Cutting the tropyl radical into fragments: lower bounds in the Hubbard model

The molecule is C₇H₇, with the SMILES [CH]1C=CC=CC=C1. Its seven carbons, numbered in that order, have one π orbital each, and the seven bonds are 1–2–…–7 and 1–7. The Hamiltonian is H = −t Σ hᵢⱼ + U Σ nᵢ↑nᵢ↓, where hᵢⱼ = Σσ (c†ᵢσ cⱼσ + h.c.) hops along a bond. Here t = 1 and U = 8, so energies are in units of t.

We bound E₀, the lowest energy of this finite lattice model with seven π electrons, using interacting pieces of at most four atoms.

Bounds are rounded outwards (lower ones down, upper ones up). Gaps and percentages come from the printed numbers.

From above, the best determinant found gives −1.488 and a Lanczos vector of spin 1/2 over 1225 determinants gives E₀ ≤ −2.178, with a hopping energy of −4.13. For a lower bound, put xᵢ = nᵢ − 1 and qᵢ = xᵢ²/2. Since Σxᵢ = 0, the on-site terms equal 8Σqᵢ, and any multiple μΣxᵢ can be subtracted. If H is cut into pieces, E₀ is at least the sum of their lowest eigenvalues, each taken over all electron numbers N and spins S (Anderson's bound).

Start with the bonds. Each term is shared equally among those of the seven pieces that contain it. Here μ = 0. Like pieces share a row.

piece | how many | N, S | energy ≥
−h₁₂ + 4(q₁ + q₂) | 7 | 2, 0 | −0.828428

So E₀ ≥ −7×0.828428 = −5.798996.

The next table tunes the shares, then adds a free-electron piece that spans the whole graph (its minimum is −Σ|one-electron levels|), and then lets overlapping pieces trade terms Sᵢ·Sⱼ, xᵢxⱼ and longer hops that cancel in the sum. Each entry has its own tuned μ.

pieces | how many | atoms in each | equal | tuned | free piece | trades | gap/hopping energy | seconds
bonds | 7 | 2 | −5.799 | −5.799 | −5.635 | −5.635 | 84% | 0.07
stars (an atom and its neighbours) | 7 | 3 | −3.492 | −2.900 | −2.900 | −2.900 | 17% | 0.1
connected sets of four | 7 | 4 | −3.342 | −2.633 | −2.633 | −2.611 | 10% | 0.3

For the connected sets of four, the three steps remove 61%, 0% and 2% of the equal shares' gap.

Here is a whole certificate on the connected sets of four, with the shares from the column “tuned” rounded. Here μ = 0. Copies are images under the symmetries of H. A piece's slack is its mean in the symmetry-averaged trial state less its bound.

piece | copies | N, S | energy ≥ | slack
−0.25(h₁₂ + h₃₄) − 0.5h₂₃ + 0.2(q₁ + q₄) + 3.8(q₂ + q₃) | 7 | 4, 0 | −0.377 | 0.066

So E₀ ≥ −7×0.377 = −2.639. The best entry in the table of all the cuts gives −2.611 ≤ E₀ ≤ −2.178.